Hydrogen in a hard sphere with an axial octupole

In atomic units and without spin, H = ½p² − 1/r + 0.002(2z³ − 3x²z − 3y²z) in the continuum ball r < 6, with ψ = 0 at its wall. Enclose E, the lowest level with L_z = 2. Levels are counted within that sector.

Bounds are rounded outwards (lower ones and floors down, upper ones up). Gaps come from the printed numbers.

Split off U = 0.002(2z³ − 3x²z − 3y²z), which is at least −0.864 in the ball. The rest separates, and local energies bound its first levels:
level | orbital | at least | with U = −0.864
1 | 3d | 0.1803 | −0.6837
2 | 4f | 0.4215 | −0.4425
3 | 5g | 0.6875 | −0.1765
4 | 4d | 0.8020 | −0.0620
5 | 6h | 0.9829 | 0.1189
6 | 5f | 1.1933 | 0.3293
7 | 7i | 1.3092 | 0.4452
8 | 6g | 1.6100 | 0.7460

Try f = r²(6 − r)Y(2, 2), where Y(ℓ, m) are normalized spherical harmonics with Condon–Shortley signs.
  (2z³ − 3x²z − 3y²z)Y(2, 2) = r³[−(4√7/21)Y(3, 2) + (10√77/231)Y(5, 2)], and ⟨r³⟩ = 4536/55.
With ⟨½p²⟩ = 1/2 and ⟨1/r⟩ = 1/4, E ≤ 0.5 − 0.25 ≤ 0.2500, and the variance is 0.1346. Temple's bound E ≥ ⟨H⟩ − variance/(ρ − ⟨H⟩) needs a floor ρ under level 2 but above ⟨H⟩, and −0.4425 is too low.

To raise it, replace U by sU − 0.864(1 − s), so that every level rises with s. A floor ρ for one level then stays valid at larger s. There, each negative root of (H − ρ)v = μ(H − ρ)²v in a basis gives a floor ρ + 1/μ for one of the levels below (Lehmann). With 105 polynomials, and each s chosen beforehand from their Ritz values:
s | floor used | new floors, from level 1 | seconds, given the matrices
0.3 | 0.7460 for level 8 | −0.4264, −0.1830, 0.0819, 0.1957, 0.3782, 0.5864, 0.7059 | 0.005
0.4 | 0.7059 for level 7 | −0.3415, −0.0964, 0.1677, 0.2810, 0.4646, 0.6712 | 0.005
0.6 | 0.6712 for level 6 | −0.1730, 0.0771, 0.3389, 0.4506, 0.6375 | 0.005
0.8 | 0.6375 for level 5 | −0.0060, 0.2507, 0.5093, 0.6191 | 0.004
0.9 | 0.6191 for level 4 | 0.0769, 0.3376, 0.5942 | 0.004
1 | 0.5942 for level 3 | 0.1594, 0.4245 | 0.004
With ρ = 0.4245 as the floor for level 2, the single function f gives E ≥ 0.25000 − 0.1346/0.1745 ≥ −0.53. Four orthogonal functions, each normalized, do better:
function | row of H | row of H² | coefficient
r²(6 − r)Y(2, 2) | 0.2500, 0.2412, −0.0896, 0.0705 | 0.19706, 0.61027, −0.09708, 0.12486 | 30
r²(6 − r)(r − 21/5)Y(2, 2) | 0.2412, 1.0331, −0.0556, 0.0574 | 0.61027, 2.48035, −0.15855, 0.20732 | −7
r³(6 − r)Y(3, 2) | −0.0896, −0.0556, 0.5347, 0 | −0.09708, −0.15855, 0.62258, −0.00653 | 1
r⁵(6 − r)Y(5, 2) | 0.0705, 0.0574, 0, 1.2500 | 0.12486, 0.20732, −0.00653, 2.94710 | −1
That mixture has ⟨H⟩ ≈ 168.0786/951 ≈ 0.1767, ⟨H²⟩ ≈ 37.96627/951 ≈ 0.03992 and variance 0.00870, so 0.141 ≤ E ≤ 0.177.

Lehmann's lower bound is Temple's for the best mixture. Here it and Ritz's upper bound use polynomials in r, x, y and z that vanish at the wall, and Δ ≈ 0.265 is the distance to level 2.
degree | functions | Lehmann from 0.4245 | Ritz | gap/Δ | seconds, given the matrices
3 | 1 | −0.53 | 0.26 | 3.0 | 0.003
4 | 3 | 0.140 | 0.168 | 0.11 | 0.003
5 | 6 | 0.151 | 0.164 | 0.049 | 0.003
6 | 10 | 0.1537 | 0.1607 | 0.026 | 0.003
7 | 15 | 0.15903 | 0.15958 | 0.0021 | 0.004
9 | 28 | 0.15933 | 0.15947 | 5.3e-4 | 0.004
11 | 45 | 0.1594520 | 0.1594535 | 5.7e-6 | 0.005
13 | 66 | 0.159453293 | 0.159453384 | 3.4e-7 | 0.006
The first floor, −0.4425, is below E itself.

The best function has ⟨2z³ − 3x²z − 3y²z⟩ ≈ −20.3 (f has 0), and its largest weights are 0.9329 on Y(2, 2), 0.0627 on Y(3, 2), 0.0040 on Y(5, 2), 2.7e-4 on Y(6, 2) and 1.1e-4 on Y(4, 2) (uncertified).

Scaling the applied field:
factor | steps in s | level 2's floor before | after | lower | upper
0.1 | 1 | 0.3351 | 0.4215 | 0.180126 | 0.180127
0.3 | 1 | 0.1623 | 0.4088 | 0.178411 | 0.178412
0.7 | 4 | −0.1833 | 0.4231 | 0.169958 | 0.169960
1 | 6 | −0.4425 | 0.4245 | 0.159453 | 0.159454
1.3 | 8 | −0.7017 | 0.4259 | 0.145660 | 0.145661